Relaxation rate of a birth–death process with self-repressed production

A count n = 0, 1, 2, … rises by one at rate b(n) = n(n − 1) + 4/(n + 2) (pairwise autocatalysis + self-repressed production) and falls by one at rate d(n) = 0.25n + 0.2n(n − 1)(n − 2) (decay + three-body loss). Bound the generator's gap Δ, with no cut-off on n.

Bounds are rounded outwards (lower ones down, upper ones up), and the constant B in Hardy's inequality is rounded up. Percentages come from the printed bounds.

For any observable f, the differences f(n+1) − f(n) decay under a tridiagonal matrix whose row n is −d(n), a(n) = b(n) + d(n+1), −b(n+1). Constants drop out, so its lowest level is Δ. A positive trial vector with successive ratios v(n) gives Chen's Barta-type bound Δ ≥ inf κ(n), κ = a(n) − d(n)/v(n−1) − b(n+1)v(n).
With v = 1, κ = (12n⁴ + 8n³ − 183n² − 287n + 110)/[20(n + 2)(n + 3)], and runs 11/12, −17/12, −2.35, −121/60, −0.455, 65/28, …. Its least value is at n = 2, and gives no bound.

From π(n+1)/π(n) = b(n)/d(n+1), the equilibrium π runs 0.0047, 0.0373, 0.0995, 0.1531, 0.1795, 0.1716, 0.1384, 0.0965, 0.0592, 0.0324, 0.0160, 0.0072, 0.0030, …, with median 5. Hardy's inequality gives Δ ≥ 1/(4B), where B is the largest product of a tail's probability and the resistance Σ1/(πb) between it and the median. From the unrounded π, the largest on each side are 0.0420 × 24.9 for n ≤ 1 and 0.216 × 0.520 for n ≥ 7. So Δ ≥ 1/(4 × 1.05) ≥ 0.238.

To force κ ≥ x, take p(n) = b(n+1)v(n) from the pivots p(n) = a(n) − x − b(n)d(n)/p(n−1):
n | b | d | a | p at x = 0.89, rounded down | at 0.9, up
0 | 2 | 0 | 2.25 | 1.36 | 1.35
1 | 4/3 | 0.25 | 11/6 | 0.698 | 0.687
2 | 3 | 0.5 | 4.95 | 1.91 | 1.87
3 | 6.8 | 1.95 | 12.6 | 4.76 | 4.61
4 | 38/3 | 5.8 | 311/12 | 9.59 | 9.09
5 | 144/7 | 13.25 | 645/14 | 16.7 | 15.2
6 | 30.5 | 25.5 | 74.25 | 26.7 | 22.2
7 | 382/9 | 43.75 | 5024/45 | 41.2 | 27.1
8 | 56.4 | 69.2 | 159.45 | 63.8 | 14.6
9 | 796/11 | 103.05 | 4815/22 | 101 | −292
10 | 271/3 | 146.5 | 3493/12 | – | –
As p(9) ≥ b(10), continue with v = 1. Then κ(10 + j) − 0.89 ≥ (15j⁴ + 610j³ + 9049j² + 57510j + 130204)/[25(j + 12)(j + 13)] ≥ 0, so Δ ≥ 0.89. The pivot −292 shows that a finite block has a level at or below 0.9, so Δ ≤ 0.9.

The same two tests, with x optimized:
pivots kept | tail v | Δ ≥ | Δ ≤ | width over the best upper bound | seconds
2 | 1 | none | 1.43 | – | 0.1
5 | 1 | none | 0.965 | – | 0.1
7 | 1 | 0.769 | 0.915 | 16% | 0.1
9 | 1 | 0.8877 | 0.8996 | 1.3% | 0.1
11 | 1 | 0.89442 | 0.89585 | 0.16% | 0.1
14 | 1 | 0.895068 | 0.895116 | 0.0054% | 0.1
16 | 1 | 0.895082 | 0.895087 | <0.001% | 0.1

So 0.895082 ≤ Δ ≤ 0.895087, a width of under 0.001% of the upper bound. Hardy reaches 27% of that bound. The test function n has ⟨b⟩/Var n ≈ 24.1/4.88, about 5.52 times that bound (uncertified).